Thermal correlation of the spin-½ anisotropic XY antiferromagnet in a field on the dual bow-tie lattice with two types of bond at T = 16

The infinite dual bow-tie lattice has sites A, B and C in each cell (x,y). With a bare letter meaning cell 0, the bonds of type 1 are the translates of A–B, A–B(1,0) and A–C(0,−1); those of type 2 are the translates of B–C and B–C(−1,0). Each site has Pauli matrices X, Y, Z, and H is the sum of 2 XᵢXⱼ + YᵢYⱼ over bonds of type 1, (1/2) XᵢXⱼ + (1/4) YᵢYⱼ over bonds of type 2 and −Zᵢ over sites. Bound ⟨X₁X₂⟩, where spin 1 is on A and spin 2 is on B, in any equilibrium state at temperature T = 16 that has all of H's symmetries.

Bounds are rounded outwards (lower ones down, upper ones up), unless marked "about". Gaps come from the printed numbers.

In equilibrium no local operator a can lower the free energy, which gives the energy–entropy balance ⟨a†[H,a]⟩/T ≥ ⟨a†a⟩ ln(⟨a†a⟩/⟨aa†⟩). The right side is convex, and so at least its tangent (1 + t)⟨a†a⟩ − c⟨aa†⟩ whenever c ≥ eᵗ.

Number the nearby sites 3 = B(1,0), 4 = C(0,−1), 5 = A(−1,0), 6 = C, 7 = C(−1,0). Then [H, X₁] = −2iZ₁Y₂ − 2iZ₁Y₃ − 2iZ₁Y₄ − 2iY₁ and [H, Z₁] = −4iY₁X₂ + 2iX₁Y₂ − 4iY₁X₃ + 2iX₁Y₃ − 4iY₁X₄ + 2iX₁Y₄, and so on. Symmetry, with complex conjugation, reduces the averages needed below to m₁ = ⟨X₁X₂⟩, m₂ = ⟨Z₂⟩, m₃ = ⟨Y₁Y₂⟩, m₄ = ⟨Z₁⟩, m₅ = ⟨Y₂Y₆⟩, m₆ = ⟨X₂X₆⟩, m₇ = ⟨X₁X₅⟩, m₈ = ⟨X₁X₆⟩, m₉ = ⟨X₁X₇⟩ and m₁₀ = ⟨Y₁Y₄⟩. Each inequality is scaled to whole numbers.

For a lower bound:
a = −iY₂ + X₁Z₂ has ⟨a†a⟩ = 2 − 2m₁, ⟨aa†⟩ = 2 + 2m₁ and ⟨a†[H,a]⟩ = 8 − 16m₁ + 2m₂ − 4m₃ + 2m₄ − m₅ − 4m₆ + 8m₇ + 2m₈ + 2m₉ − 2m₁₀, and with t = 1, c = 11/4 gives 32 + 136m₁ + 2m₂ − 4m₃ + 2m₄ − m₅ − 4m₆ + 8m₇ + 2m₈ + 2m₉ − 2m₁₀ ≥ 0.
As no m exceeds 1 in size, m₁ ≥ −59/136, about −0.434.

For an upper bound:
a = −iY₂ − X₁Z₂ has ⟨a†a⟩ = 2 + 2m₁, ⟨aa†⟩ = 2 − 2m₁ and ⟨a†[H,a]⟩ = −8 − 16m₁ + 2m₂ − 4m₃ + 2m₄ − m₅ − 4m₆ − 8m₇ − 2m₈ − 2m₉ − 2m₁₀, and with t = 1/4, c = 9/7 gives −48 − 680m₁ + 14m₂ − 28m₃ + 14m₄ − 7m₅ − 28m₆ − 56m₇ − 14m₈ − 14m₉ − 14m₁₀ ≥ 0.
As no m exceeds 1 in size, m₁ ≤ 141/680, about 0.207.

Imposing this for every a on k connected sites, at 12 equally spaced t up to ±0.55, with stationarity and positive density matrices on k + 1 sites, is a semidefinite program. Gaps are relative to the size of the last interval's midpoint, −0.126.
k | shapes of k sites | unknown averages | m₁ ≥ | m₁ ≤ | gap | time
1 | 3 | 12 | −1.000 | 0.268 | 1006% | 0.4 s
2 | 3 | 81 | −0.197 | −0.067 | 103% | 0.4 s
3 | 8 | 625 | −0.151 | −0.101 | 40% | 26 s

At k = 2, the range is [−1.000, 1.000] without the balance inequalities, [−0.314, −0.062] with only the negative t, [−0.197, −0.063] with only the positive t, and [−0.199, −0.066] with four t up to ±0.45. Leaving out stationarity changes neither end by as much as 0.001. At other temperatures, with the t spaced to suit, it is [−0.036, −0.027] at T = 64, [−0.080, −0.047] at T = 32, [−0.491, −0.059] at T = 8 and [−0.856, 0.008] at T = 4.